Bottom of the lowest band, from local energies, in a rhombohedral lattice with space group R3̄c

A particle in the infinite continuum has H = −∇² + V, where

V = 2.5 C₁ − 3 C₂
C₁ = cos(x + 4z) + cos(y − 4z) + cos(x − y − 4z)
C₂ = [sin(2x − y) − sin(x − 2y) − sin(x + y)] sin 3z

The coordinates are the phases bᵢ·r of the conventional cell's reciprocal basis, so ∇² = ∂x² + ∂x∂y + ∂y² + 0.25∂z², with energies in units of ħ²b₁²/2m. Reciprocal vectors G = (h, j, l) have integer entries with j + l − h divisible by 3, and |G|² = h² + hj + j² + 0.25l². Bound the least energy E₀, which is measured from V's mean.

Bounds are rounded outwards (lower ones down, upper ones up). Percentages come from the printed numbers.

Term by term V ≥ −(2.5×3 + 3×3) = −16.5, and subdividing the cell proves V ≥ v = −8.3. To improve on E₀ ≥ −8.3, write H = (∇ + ∇S)†·(∇ + ∇S) + ε, with S real and periodic. Here ε = V + ∇²S − |∇S|² is the local energy of exp(−S). The first term is nonnegative and annihilates exp(−S), so min ε ≤ E₀ ≤ max ε (Barta).

Build S from C₁ and C₂. Each symmetrized wave C below has −∇²C = tC, so its coefficient in ∇Cᵢ·∇Cⱼ is that in CᵢCⱼ times (tᵢ + tⱼ − t)/2.

wave | t | size at most
C₁ | 5 | 3
C₂ | 5.25 | 3
C₃ = cos(2x − y) + cos(x − 2y) + cos(x + y) | 3 | 3
C₄ = cos(3x − 2y − z) − cos(3x − y + z) − cos(2x − 3y − z) + cos(2x + y + z) + cos(x − 3y + z) − cos(x + 2y − z) | 7.25 | 6
C₅ = cos 3x + cos 3y + cos(3x − 3y) | 9 | 3
C₆ = cos 6z | 9 | 1
C₇ = cos(4x − 2y) + cos(2x − 4y) + cos(2x + 2y) | 12 | 3
C₈ = [cos(2x − y) + cos(x − 2y) + cos(x + y)] cos 6z | 12 | 3
C₉ = cos(x − 8z) + cos(y + 8z) + cos(x − y + 8z) | 17 | 3
C₁₀ = cos(3x + 6z) + cos(3y − 6z) + cos(3x − 3y − 6z) | 18 | 3
C₁₁ = cos(3x − 6z) + cos(3y + 6z) + cos(3x − 3y + 6z) | 18 | 3
C₁₂ = cos(3x − 2y − 7z) − cos(3x − y + 7z) − cos(2x − 3y − 7z) + cos(2x + y + 7z) + cos(x − 3y + 7z) − cos(x + 2y − 7z) | 19.25 | 6
C₁₃ = cos(2x + 8z) + cos(2y − 8z) + cos(2x − 2y − 8z) | 20 | 3
C₁₄ = [cos(4x − 2y) + cos(2x − 4y) + cos(2x + 2y)] cos 6z | 21 | 3

C₁² = 3/2 + C₃ + C₉ + (1/2) C₁₃, so |∇C₁|² = 15/2 + (7/2) C₃ − (7/2) C₉ − (5/2) C₁₃
C₁C₂ = −(1/4) C₄ + (1/4) C₁₂, so ∇C₁·∇C₂ = −(3/8) C₄ − (9/8) C₁₂
C₂² = 3/4 − (1/2) C₃ + (1/2) C₅ − (3/4) C₆ − (1/4) C₇ + (1/2) C₈ − (1/4) C₁₀ − (1/4) C₁₁ + (1/4) C₁₄, so |∇C₂|² = 63/16 − (15/8) C₃ + (3/8) C₅ − (9/16) C₆ + (3/16) C₇ − (3/8) C₈ + (15/16) C₁₀ + (15/16) C₁₁ − (21/16) C₁₄

For S = s₁C₁ + s₂C₂, ε has mean −7.5 s₁² − 3.9375 s₂², and its terms include C₁ times 2.5 − 5 s₁ and C₂ times −3 − 5.25 s₂.

The coefficients 0.5 and −4/7 would make ∇²S cancel V. Tuned for a term-by-term estimate, S = 0.22 C₁ − 0.3 C₂ gives
ε = −0.717375 + 1.4 C₁ − 1.425 C₂ − 0.00065 C₃ − 0.0495 C₄ − 0.03375 C₅ + 0.050625 C₆ − 0.016875 C₇ + 0.03375 C₈ + 0.1694 C₉ − 0.084375 C₁₀ − 0.084375 C₁₁ − 0.1485 C₁₂ + 0.121 C₁₃ + 0.118125 C₁₄.
The waves add up to at most 11.701 in size, so E₀ ≥ −12.42, which is no better than v.

Tuned for the true minimum, S = 0.26 C₁ − 0.35 C₂ gives
ε = −0.98934375 + 1.2 C₁ − 1.1625 C₂ − 0.0069125 C₃ − 0.06825 C₄ − 0.0459375 C₅ + 0.06890625 C₆ − 0.02296875 C₇ + 0.0459375 C₈ + 0.2366 C₉ − 0.11484375 C₁₀ − 0.11484375 C₁₁ − 0.20475 C₁₂ + 0.169 C₁₃ + 0.16078125 C₁₄.
Subdivision proves −3.77 ≤ ε ≤ 3.7 everywhere.

Since min ε is concave in S, it can be maximized numerically, and then proved by subdivision. The listed waves join S in order of their terms' sizes in the last ε above. The shortfall is measured from the upper end of −2.511 ≤ E₀ ≤ −2.510, which Ritz's method and a Schur complement give in 549 fully symmetric functions (the ground state is positive, so it has that symmetry).

waves in S | rounded coefficients of C₁, C₂ | E₀ ≥ | relative shortfall | time
C₁ and C₂ | 0.27, −0.35 | −3.76 | 50% | 1.1 s
+ C₉, C₁₂ | 0.31, −0.41 | −3.47 | 38% | 0.8 s
+ C₄, C₁₃, C₁₄ | 0.34, −0.39 | −3.33 | 33% | 0.7 s
+ C₃, C₅, C₆, C₇, C₈, C₁₀, C₁₁ | 0.35, −0.43 | −2.87 | 14% | 0.9 s

Add one wave to C₁ and C₂ and optimize again, for six of the twelve others. C₉ with a rounded coefficient of 0.0039 gives E₀ ≥ −3.65 (removing 8.8% of the shortfall) and C₁₃ with 0.0061 gives −3.57 (15%). C₄, C₁₀, C₁₂ and C₁₄ each remove little or nothing.

Second-order perturbation theory gives −2.5²×(3/2)/5 − 3²×(3/4)/5.25 ≈ −3.161, which is provably too low, by about 26% of |E₀|.